Random pinning in a harmonic chain with third neighbours: the zero-point energy

Atoms of mass 1 on the infinite chain with third neighbours (short bonds join i to i + 1, and long bonds i to i + 3) have one displacement x each. A site has 2 short bonds and 2 long bonds. A bond costs ½K(x_i − x_j)², with K = 2 (short) and 1 (long), and each site has a tether x². Independently, with probability 2/3, each tether has its stiffness multiplied by 4.
Bound the quantum ground-state energy per atom, e, with ħ = 1.

Bounds and ranges, including those in percent, are rounded outwards (lower ends down, upper ends up). Gaps and other percentages come from the printed bounds.

Let ξ = 1 or 4 be the factor on a tether's stiffness, so that ξ_k = ⟨ξᵏ⟩ = 3, 11, 43, 171. With D the force-constant matrix in mass-weighted coordinates, e = ½ tr √D per atom. This is 1.381767 to 1.381768 if every ξ = 1, and 1.858354 to 1.858355 if every ξ = 4. It is jointly concave in the ξ's and, as a trace norm, jointly convex in their square roots. By Jensen's inequality, the uniform crystal with ξ = 3 gives e ≤ 1.7161, and that with ξ = 25/9 = ⟨√ξ⟩² gives e ≥ 1.6826. Raising one ξ lowers D^(−1/2), and with it the slope of e in any other, so e is also concave in the probability. Two pure domains thus give e ≥ 1/3 × 1.381767 + 2/3 × 1.858354 ≥ 1.6994.

At most μ₀ = 1 mode per atom can have ω > 0. The moments μ_k = tr Dᵏ per atom are sums over closed walks on the atoms. Staying has the weight (6 + 2ξ)/m, and stepping along a bond −K/m. Using one tether j times brings a factor ξ_j:
μ₁ = 6 + 2ξ₁ = 12
μ₂ = 46 + 24ξ₁ + 4ξ₂ = 162
μ₃ = 396 + 276ξ₁ + 72ξ₂ + 8ξ₃ = 2360
μ₄ = 3718 + 3168ξ₁ + 1024ξ₂ + 80ξ₁² + 192ξ₃ + 16ξ₄ = 36198

Now 2e sums ω over the modes, and μ_k sums ω²ᵏ. By Hölder's inequality, e ≤ ½√(μ₀μ₁) ≤ 1.7321 and e ≥ ½√(μ₁³/μ₂) ≥ 1.6329. Polynomials that are nonnegative for ω ≥ 0 and have no odd power beyond ω, summed over the modes, do better:
(ω − 3)²(ω − 4)²(ω² + 14ω + 61) = ω⁶ − 62ω⁴ + 2245ω² − 8232ω + 8784 ≥ 0, so 16464e ≤ 8784μ₀ + 2245μ₁ − 62μ₂ + μ₃, or e ≤ 1.7032.
ω(ω − 3)²(ω − 4)²(61ω³ + 854ω² + 4309ω + 8232) = 61ω⁸ − 3194ω⁶ + 64621ω⁴ − 762480ω² + 1185408ω ≥ 0, so 2370816e ≥ 762480μ₁ − 64621μ₂ + 3194μ₃ − 61μ₄, or e ≥ 1.6917.

Such polynomials with n double roots need the moments up to μ_2n, and the best roots are Gauss nodes. The moments are exact, from an expansion in the fluctuations of ξ with the listed number of terms.
n | μ_2n/μ_(2n−1) | terms | e ≥ | e ≤ | gap/upper bound | seconds from n − 1 to n
2 | 15.3 | 20 | 1.6919 | 1.7027 | 0.63% | 0.002
3 | 16.4 | 58 | 1.69975 | 1.70113 | 0.081% | 0.002
4 | 17.1 | 158 | 1.700779 | 1.700983 | 0.012% | 0.003
5 | 17.6 | 410 | 1.700934 | 1.700969 | 0.0021% | 0.005
6 | 18.0 | 1026 | 1.700960 | 1.700967 | 0.00041% | 0.009
In all, 1.700960 ≤ e ≤ 1.700967.

The random mixture lies 0.086% to 0.087% above two pure domains. At other probabilities, with n = 14:
probability | μ₁ | μ₂ | e ≥ | e ≤ | excess over domains
0.1 | 8.6 | 87.2 | 1.430094 | 1.430095 | 0.046% to 0.047%
0.25 | 9.5 | 107 | 1.502262 | 1.502263 | 0.089% to 0.090%
0.5 | 11 | 140 | 1.621771 | 1.621772 | 0.105% to 0.106%
0.75 | 12.5 | 173 | 1.740433 | 1.740434 | 0.070% to 0.071%
0.9 | 13.4 | 192.8 | 1.811269 | 1.811270 | 0.031% to 0.032%